How much charge puts LiH³⁺'s 2pπ level at −2?

An electron in ℝ³ has H = −½Δ − λ(3/r_A + 1/r_B) in atomic units, with A and B fixed 2 apart. 2pπ is the lowest level with axial angular momentum 1. We enclose the coupling λ at which its energy is −2.

Bounds are rounded outwards (lower ones down, upper ones up), and the denominator ⟨P·WP⟩ is rounded down. Gaps come from the printed bounds.

Put ξ = (r_A+r_B)/2, η = (r_B−r_A)/2 and ψ = (x+iy)e^(−2ξ)P(ξ,η), with AB along z. Times 2r_Ar_B, the equation becomes LP = λWP, with W = 8ξ + 4η ≥ 4 and
LP = −(ξ²−1)(P_ξξ − 4P_ξ) − 4ξ(P_ξ − 2P) − (1−η²)(P_ηη − 4P) + 4ηP_η.
L is symmetric for the weight [(ξ²−1)(1−η²)]e^(−4ξ), under which ξ and η are independent, with ⟨ξ⟩ = 31/20, ⟨ξ²⟩ = 51/20, ⟨ξ³⟩ = 359/80, ⟨ξ⁴⟩ = 1361/160, ⟨η²⟩ = 1/5, ⟨η⁴⟩ = 3/35, ⟨η⁶⟩ = 1/21, ⟨η⁸⟩ = 1/33 and ⟨η¹⁰⟩ = 3/143.

λ is the lowest eigenvalue of this problem, and Temple's bound needs a floor ρ under the second. The values of 1/λ are the eigenvalues of the attraction relative to −½Δ + 2. For one charge Z they are (1/2)Z times 1/2 (once), 1/3, 1/4, …, from hydrogen's levels at m = 1. By Weyl's inequality, the sum's second is at most A's second plus B's first. So 1/λ₂ ≤ (3/2)(1/3) + (1/2)(1/2), and ρ = 4/3 will do. Adding the two top ones already gives λ ≥ 1.

L acts as
L(1) = 4 + 8ξ − 4η²,
L(η) = 8η + 8ξη − 4η³,
L(η²) = −2 + 14η² + 8ξη² − 4η⁴,
L(η³) = −6η + 22η³ + 8ξη³ − 4η⁵,
L(ξ) = −4 + 12ξ² − 4ξη²,
so P = 8 + ξ + 11η + 9η² + 4η³ has LP = 10 + 64ξ + 64η + 12ξ² + 88ξη + 94η² + 68ξη² + 44η³ + 32ξη³ − 36η⁴ − 16η⁵ and WP = 64ξ + 32η + 8ξ² + 92ξη + 44η² + 72ξη² + 36η³ + 32ξη³ + 16η⁴.
Then ⟨P·LP⟩/⟨P·WP⟩ ≈ 2699.72/2351.48, the mean, is between 1.148 and 1.1481, so λ ≤ 1.1481. The residual f = LP − 1.15WP is
10 − 9.6ξ + 27.2η + 2.8ξ² − 17.8ξη + 43.4η² − 14.8ξη² + 2.6η³ − 4.8ξη³ − 54.4η⁴ − 16η⁵.
Averaged over η, f² is about 328.43 − 555.15ξ + 325.37ξ² − 70.336ξ³ + 7.8400ξ⁴, and its exact coefficients give ⟨f²⟩ ≤ 48.8. The variance is at most ⟨f²/W⟩/⟨P·WP⟩, and W ≥ 4 puts that under 48.8/(4×2351.48) ≤ 0.00519. Temple's bound, mean − variance/(ρ − mean), is λ ≥ 1.148 − 0.00519/(4/3 − 1.1481) ≥ 1.119.

Goerisch's device recovers what W ≥ 4 wastes: for any polynomial w, ⟨f²/W⟩ ≤ 2⟨fw⟩ − ⟨Ww²⟩ + ⟨(f−Ww)²⟩/4. From 12.2 at w = 0, the best w of degrees (0,1) in ξ and η gives 8.50 (λ ≥ 1.1284), (1,2) gives 5.26 (λ ≥ 1.1359), (1,4) gives 3.45 (λ ≥ 1.1400), (2,6) gives 3.16 (λ ≥ 1.1407) and (4,8) gives 3.12 (λ ≥ 1.1408).

At w = 0, dropping any term but the 8 from 8 + ξ + 11η + 9η² + 4η³ leaves [0.13, 1.23] without 11η, [0.71, 1.18] without 9η², [1.065, 1.154] without 4η³ and [1.115, 1.148] without ξ.

Lehmann's method maximizes Temple's bound over all P of given degrees in ξ and η, still with ρ = 4/3. The small w has the same degrees as P, and the large w, which the gap refers to, one more in ξ and two more in η. Each row raises whichever degree turns out to help more.
degrees | λ ≥ (small w) | λ ≥ (large w) | λ ≤ | gap/λ | time
(0,0) | none | 0.674 | 1.259 | 51% | 2 ms
(0,1) | 0.873 | 1.055 | 1.173 | 10% | 3 ms
(0,2) | 1.085 | 1.123 | 1.150 | 2.4% | 4 ms
(0,3) | 1.1231 | 1.1388 | 1.1472 | 0.73% | 6 ms
(1,3) | 1.1401 | 1.1433 | 1.1458 | 0.22% | 20 ms
(1,4) | 1.14462 | 1.14519 | 1.14553 | 0.030% | 20 ms
(2,4) | 1.14510 | 1.14534 | 1.14551 | 0.015% | 50 ms
(2,5) | 1.145442 | 1.145475 | 1.145495 | 0.0017% | 80 ms
(3,5) | 1.1454746 | 1.1454861 | 1.1454935 | 0.00065% | 0.2 s

By scaling, charges 3 and 1 at the distance 2λ have the energy (−2)/λ². By the virial theorem, distance times energy falls as they part, so LiH³⁺ at 2 has 2pπ above (−2)/1.145486 ≥ −1.746.